Local energies of the spin-½ XY chain

Each site n ∈ ℤ has a spin Sₙ of length ½ (ħ = 1), and

H = Σₙ [−SˣₙSˣₙ₊₁ − 0.25 SʸₙSʸₙ₊₁].

Bound the ground-state energy per site, e, by Barta's inequality with Jastrow functions.

Bounds are rounded outwards (lower ones down, upper ones and ⟨H⟩ up). Gaps come from the printed bounds.

No off-diagonal element in the z basis is positive. The ground state is then nonnegative, so for any ψ > 0, e is an average of the local energy Hψ/ψ per site over configurations, and at least its minimum.

For ψ = 1 the local energy is −0.1875 on the repeated pattern ↑, −0.3125 on ↑↓, −13/48 on ↑↑↓ and −0.25 on ↑↑↑↓, and a search of all patterns finds nothing lower than −0.3125.

For ψ = Πₙ u^(2 SᶻₙSᶻₙ₊₁), lowering Sᶻₙ and lowering Sᶻₙ₊₁ multiplies ψ by u^(−2Sᶻₙ₋₁ − 2Sᶻₙ₊₂); lowering Sᶻₙ and raising Sᶻₙ₊₁, by u^(−2Sᶻₙ₋₁ + 2Sᶻₙ₊₂) (with the values before the move).

pattern | local energy | at u = 11/12
↑ | −0.1875u⁻² | −0.2231
↑↓ | −0.3125u² | −0.2626
↑↑↓ | −5/24 − 0.0625u² | −0.2609
↑↑↑↓ | −0.25 | −0.2500
↑↑↓↓ | −0.15625u⁻² − 0.09375u² | −0.26473

Each piece of the local energy depends on at most four consecutive spins, so a configuration is a path through overlapping words, and the lowest is a cycle. The table shows a few, including the lowest from a search of them all, the pattern ↑↑↓↓, so e ≥ −0.2648.

A matrix-product state of bond dimension 16 gives e ≤ −0.253921. Each row below optimizes one factor for every product of z components of its type and of even degree. The factors printed above were simplified, so a row of the same type can do better. A gap is the distance to −0.253921 as a fraction of |e| ≈ 0.253921.

products | factors | e ≥ | gap | some lowest patterns | ⟨H⟩ in ψ | time
pairs, distance ≤ 1 | 1 | −0.2642 | 4.0% | ↑↓, ↑↑↓↓ | −0.25344 | 0.01 s
pairs, distance ≤ 2 | 2 | −0.2577 | 1.5% | ↑, ↑↓, ↑↑↓↓ | −0.25390 | 0.01 s
pairs, distance ≤ 3 | 3 | −0.2569 | 1.2% | ↑, ↑↓, ↑↑↓↓ | −0.25389 | 0.01 s
pairs, distance ≤ 4 | 4 | −0.2558 | 0.74% | ↑, ↑↓, ↑↑↓↓ | −0.25390 | 0.01 s
pairs, distance ≤ 5 | 5 | −0.2558 | 0.74% | ↑, ↑↓, ↑↑↓↓ | −0.25390 | 0.02 s
pairs, distance ≤ 6 | 6 | −0.2558 | 0.74% | ↑, ↑↓, ↑↑↓↓ | not computed | 0.07 s
degree ≤ 4, distance ≤ 5 | 15 | −0.25429 | 0.15% | ↑↓, ↑↑↓↓, ↑↑↑↑↓ | −0.25392 | 0.09 s
degree ≤ 4, distance ≤ 6 | 26 | −0.25415 | 0.090% | ↑↓, ↑↑↓↓, ↑↑↑↑↑↓ | not computed | 0.4 s

So local energies and that state give −0.25415 ≤ e ≤ −0.253921. The lower bound comes from the optimized factors of the row “degree ≤ 4, distance ≤ 6”, by a separate certificate that is not printed. For comparison, locally translation-invariant density matrices on seven spins give e ≥ −0.253997 (0.3 s), a gap of 0.000076, which is 3.0 times narrower than the 0.000229 of local energies. Altogether, with those density matrices, −0.253997 ≤ e ≤ −0.253921.